Free energy of the two-species Widom–Rowlinson gas on a two-dimensional net with coordination 3 and 4

The infinite net has sites A, B, C and D in each cell (x,y). The bonds are A–B, A–D, A–D(0,−1), B–C, B–C(−1,0), B–C(−1,−1), C–D and their translates, where a bare letter means cell 0. Each site is empty (0, with n = 0) or holds a particle a or b (n = 1). cᵢⱼ is 1 for two particles of different species and otherwise 0. The Boltzmann weight has a factor (1 − cᵢⱼ) for each bond and 4^nᵢ for each site. Z sums these weights on a box of N sites with free boundaries. Bound p = lim (ln Z)/N, which is −βf per site.

Bounds are rounded outwards (lower ones down, upper ones up), and the gaps between them come from the printed numbers.

Give the states 0, a, b independent probabilities (1/5, 4/5, 0) on every site, which breaks no exclusion. By Gibbs–Bogoliubov, p is at least any state's entropy plus its mean log weight, here 0.5004 + (4/5) ln 4, so p ≥ 1.6094.

Order the sites by y, then x, then letter, and write the weight as a product of one factor W per site, which depends on that site and on a few earlier ones, its shield. Summing over the last site turns its W into a number R(shield), and so on backwards, so each site multiplies Z by between min R and max R. Moving a positive factor from some sites in one W to their translates in another leaves p unchanged, and can make R more even. Each site is numbered 0, and its shield 1, 2, … is the first k of its list, but always includes those before the semicolon, with which it interacts.
A: D(0,−1); C(−1,0), C(−1,−1), C(0,−1), D(1,−1), C(1,−1), C(−2,0)
B: A, C(−1,0), C(−1,−1); C(0,−1), D(1,−1), C(1,−1), D(2,−1)
C: B; C(0,−1), A, D(1,−1), C(−1,0), C(1,−1), D(2,−1)
D: C, A; C(−1,0), C(−2,0), D(−1,0), C(−3,0), D(−2,0)
Shield states are listed up to permuting the species. States that break an exclusion within the shield cannot occur, and are left out.

With nothing moved, only the sites that interact with site 0 matter.
A: W = (1 − c₀₁) · 4^n₀, so R(0) = 1 + 2×4 = 9, R(a) = 1 + 4 = 5.
B: W = (1 − c₀₁)(1 − c₀₂)(1 − c₀₃) · 4^n₀, so R(000) = 1 + 2×4 = 9, R(0ab) = R(a0b) = R(aab) = R(ab0) = R(aba) = R(abb) = 1, and otherwise R = 5.
C: W = (1 − c₀₁) · 4^n₀, so R(0) = 1 + 2×4 = 9, R(a) = 1 + 4 = 5.
D: W = (1 − c₀₁)(1 − c₀₂) · 4^n₀, so R(00) = 1 + 2×4 = 9, R(0a) = R(a0) = R(aa) = 1 + 4 = 5, R(ab) = 1.
Hence 5 × 1 × 5 × 1 ≤ e^(4p) ≤ 9 × 9 × 9 × 9, and 0.804 ≤ p ≤ 2.198.

At k = 1, move factors from 1 of A to 0 of D; 2 of B to 0 of C; 3 of B to 0 of C; 1 of C to 0 of B and 2 of D to 0 of A.
A: W = (1 − c₀₁) · 4^n₀ · (5/3)^(−n₀ + n₁), so R(0) = 1 + 2×12/5 = 29/5, R(a) = 5/3 + 4 = 17/3.
B: W = (1 − c₀₁)(1 − c₀₂)(1 − c₀₃) · 4^n₀ · (4/3)^(n₂ + n₃) · (3/5)^n₀, so R(000) = 1 + 2×12/5 = 29/5, R(0aa) = R(aaa) = 16/9 + 64/15 = 272/45, R(0ab) = R(aab) = R(aba) = R(abb) = 16/9, R(a00) = 1 + 12/5 = 17/5, R(a0b) = R(ab0) = 4/3, and otherwise R = 68/15.
C: W = (1 − c₀₁) · 4^n₀ · (3/4)^(2n₀) · (5/3)^n₁, so R(0) = 1 + 2×9/4 = 11/2, R(a) = 5/3 + 15/4 = 65/12.
D: W = (1 − c₀₁)(1 − c₀₂) · 4^n₀ · (3/5)^(n₀ − n₂), so R(00) = 1 + 2×12/5 = 29/5, R(0a) = R(aa) = 5/3 + 4 = 17/3, R(a0) = 1 + 12/5 = 17/5, R(ab) = 5/3.
Hence 17/3 × 4/3 × 65/12 × 5/3 ≤ e^(4p) ≤ 29/5 × 272/45 × 11/2 × 29/5, and 1.055 ≤ p ≤ 1.755.

At k = 3, move factors from 3 of A to 0 of C; 1 of A to 0 of D; 1 of B to 0 of A; 3 of B to 0 of C; 1 of C to 0 of B; 1,3 of B to 0,3 of A and 1,2 of D to 0,3 of C.
A: W = (1 − c₀₁) · 4^n₀ · (2/3)^n₃ · (7/4)^n₁ · (3/5)^(n₀ − n₀n₃), so R(000) = R(0a0) = 1 + 2×12/5 = 29/5, R(00a) = R(0aa) = R(0ab) = 2/3 + 2×8/3 = 6, R(a00) = R(aa0) = R(ab0) = 7/4 + 21/5 = 119/20, and otherwise R = 35/6.
B: W = (1 − c₀₁)(1 − c₀₂)(1 − c₀₃) · 4^n₀ · (5/3)^(n₁ − n₁n₃ + n₃) · (4/7)^n₀, so R(000) = 1 + 2×16/7 = 39/7, R(0a0) = 1 + 16/7 = 23/7, R(0ab) = R(a0b) = R(aab) = R(ab0) = R(aba) = R(abb) = 5/3, and otherwise R = 115/21.
C: With the exclusion already obeyed on 1–3, W = (1 − c₀₁) · 4^n₀ · (3/2)^n₀ · (3/5)^n₀ · (7/4)^n₁ · (3/10)^c₀₃, so R(000) = R(0a0) = 1 + 2×18/5 = 41/5, R(00a) = R(0aa) = R(0ab) = 1 + 18/5 + 27/25 = 142/25, and otherwise R = 161/20.
D: W = (1 − c₀₁)(1 − c₀₂) · 4^n₀ · (4/7)^n₀ · (10/3)^c₁₂, so R(000) = R(00a) = 1 + 2×16/7 = 39/7, R(ab0) = R(aba) = R(abb) = 10/3, and otherwise R = 23/7.
Hence 29/5 × 5/3 × 142/25 × 23/7 ≤ e^(4p) ≤ 6 × 39/7 × 41/5 × 39/7, and 1.298 ≤ p ≤ 1.833.

Next, arbitrary moved factors are optimized for each side separately, the lower one by a local search. The upper bound is then the Markov entropy decomposition, which replaces the entropy per site by that of a site given its shield. Gaps are relative to Δ ≈ 1.62, the midpoint of the best bounds.
k | shield states | p ≥ | p ≤ | gap/Δ | time
1 | 23 | 1.611 | 1.741 | 8.0% | 0.2 s
2 | 29 | 1.611 | 1.712 | 6.2% | 0.3 s
3 | 53 | 1.611 | 1.646 | 2.2% | 0.4 s
4 | 146 | 1.611 | 1.633 | 1.4% | 0.5 s
5 | 389 | 1.6124 | 1.6216 | 0.57% | 1 s
6 | 968 | 1.6124 | 1.6207 | 0.51% | 6 s
7 | 2,711 | 1.6124 | 1.6190 | 0.41% | 44 s

The table's best lower bound uses factors that break the symmetry as the product state does. The symmetric ones found give only 1.520. The Bethe approximation, 1.6143, is not excluded by the bounds. At k = 5, the upper bound is 2.198 with nothing moved, 1.7408 with one-site factors, 1.6424 with pairs, 1.6228 with triples, 1.6217 with four-site factors and 1.6216 with all.

The local distribution that attains the k = 7 upper bound has, uncertified, ⟨nᵢ⟩ = 0.774, against 0.800 in the product state. With the weight 4^(nᵢ) changed to w^(nᵢ), w = 16/5 gives p ≤ 1.4521 and w = 5 gives p ≤ 1.7969. As p is convex in ln w, with slope ⟨nᵢ⟩, chords to p ≥ 1.6124 prove 0.71 ≤ ⟨nᵢ⟩ ≤ 0.83, averaged over sites. For the entropy s = p − ⟨nᵢ⟩ ln(4) that means 0.46 ≤ s ≤ 0.64, out of ln 3 = 1.099.